Spectral gap of a quantum graph with twelve vertices and 17 wires

The wires are AC, AJ, BE, CF, CI, DK of length 1; AB, AH, BD, EH, FI, GH, GJ of length 2; DE, FG, HI, JL of length 4. The Hamiltonian is −d²/dx², with ψ continuous and outgoing slopes that add up to zero at each vertex, so λ₁ = 0. Bound the gap λ₂. Then enclose the next levels.

Bounds are rounded outwards (lower ones down, upper ones up). Percentages and ratios come from the printed bounds.

Cutting DK or JL disconnects the graph, so rearrangement compares it only with an interval of the same length 36 (Nicaise): λ₂ ≥ π²/1296 ≥ 0.00761.

From above, take ψ linear on each wire, with A = −1, B = 6, C = −3, D = 11, E = 6, F = −4, G = −3, H = 0, I = −3, J = −4, K = 11, L = −9.

wire | ℓ | ∫ψ′² | ∫ψ | ∫ψ²
AB | 2 | 49/2 | 5 | 62/3
AC | 1 | 4 | −2 | 13/3
AH | 2 | 1/2 | −1 | 2/3
AJ | 1 | 9 | −5/2 | 7
BD | 2 | 25/2 | 17 | 446/3
BE | 1 | 0 | 6 | 36
CF | 1 | 1 | −7/2 | 37/3
CI | 1 | 0 | −3 | 9
DE | 4 | 25/4 | 34 | 892/3
DK | 1 | 0 | 11 | 121
EH | 2 | 18 | 6 | 24
FG | 4 | 1/4 | −14 | 148/3
FI | 2 | 1/2 | −7 | 74/3
GH | 2 | 9/2 | −3 | 6
GJ | 2 | 1/2 | −7 | 74/3
HI | 4 | 9/4 | −6 | 12
JL | 4 | 25/4 | −26 | 532/3
all | 36 | 90 | 4 | 975

With its mean removed, λ₂ ≤ 90/(975 − 4²/36) = 810/8771 ≤ 0.09235.

On all such functions, ∫ψ′² − 0.09∫ψ² has the diagonal (2.82, 1.85, 2.91, 1.54, 1.54, 1.54, 1.01, 1.45, 1.54, 1.54, 0.97, 0.13) and the off-diagonals −1.015 for ℓ = 1, −0.53 for ℓ = 2 and −0.31 for ℓ = 4. Of its pivots 2.82, 1.75, 2.52, 1.38, 0.668, 1.13, 0.925, 0.404, −0.988, 2.54, 0.073, 0.0098, one is negative, so these functions' gap exceeds 0.09. The rest of a general ψ vanishes at the vertices, adds its energy without a cross term, and costs at least π²/16. By Cauchy–Schwarz, 1/λ₂ ≤ 1/0.09 + 16/π², so λ₂ ≥ 0.07854. Dividing the wires into equal elements, the same two arguments give:

length | nodes | lower | upper | width/upper | time
1 | 31 | 0.08421 | 0.08495 | 0.87% | 3 ms
1/2 | 67 | 0.08431 | 0.08450 | 0.22% | 6 ms
1/4 | 139 | 0.084341 | 0.084387 | 0.055% | 20 ms
1/8 | 283 | 0.084347 | 0.084359 | 0.014% | 50 ms

On a wire of length ℓ, a solution of energy k² is fixed by its end values, which allows an exact count. The number of levels below k² is Σ⌊kℓ/π⌋ plus the number of negative Gaussian pivots of the vertex matrix with diagonal Σ cot kℓ and off-diagonals −1/sin kℓ.

Here every kℓ is below π, so only the pivots count.

k | pivots, A to L | count
0.29042 | 9.74, 6.05, 8.72, 4.75, 2.30, 3.89, 3.18, 1.42, −3.38, 8.71, 0.249, 0.00020 | 1
0.29043 | 9.74, 6.05, 8.71, 4.75, 2.30, 3.89, 3.17, 1.41, −3.39, 8.71, 0.249, −2.1×10⁻⁵ | 2

The count alone gives 0.0843437 ≤ λ₂ ≤ 0.0843496, and its lower bound is 11 times the first one. The elements' best lower bound is sharper, so in all 0.084347 ≤ λ₂ ≤ 0.0843496.

The same count encloses the next levels, here beside Friedlander's lower bound (nπ/72)² and the levels ((n − 1)π/36)² of an interval, which are no bound in general.

n | Friedlander | interval | lower | upper
3 | 0.0171 | 0.0305 | 0.1221 | 0.1222
4 | 0.0304 | 0.0685 | 0.3169 | 0.3170
5 | 0.0475 | 0.122 | 0.3360 | 0.3361
6 | 0.0685 | 0.190 | 0.5296 | 0.5297
7 | 0.0932 | 0.274 | 0.5966 | 0.5967
8 | 0.121 | 0.373 | 0.7496 | 0.7497
9 | 0.154 | 0.487 | 0.9596 | 0.9597
10 | 0.190 | 0.617 | 1.099 | 1.100
11 | 0.230 | 0.762 | 1.226 | 1.227
12 | 0.274 | 0.921 | 1.727 | 1.728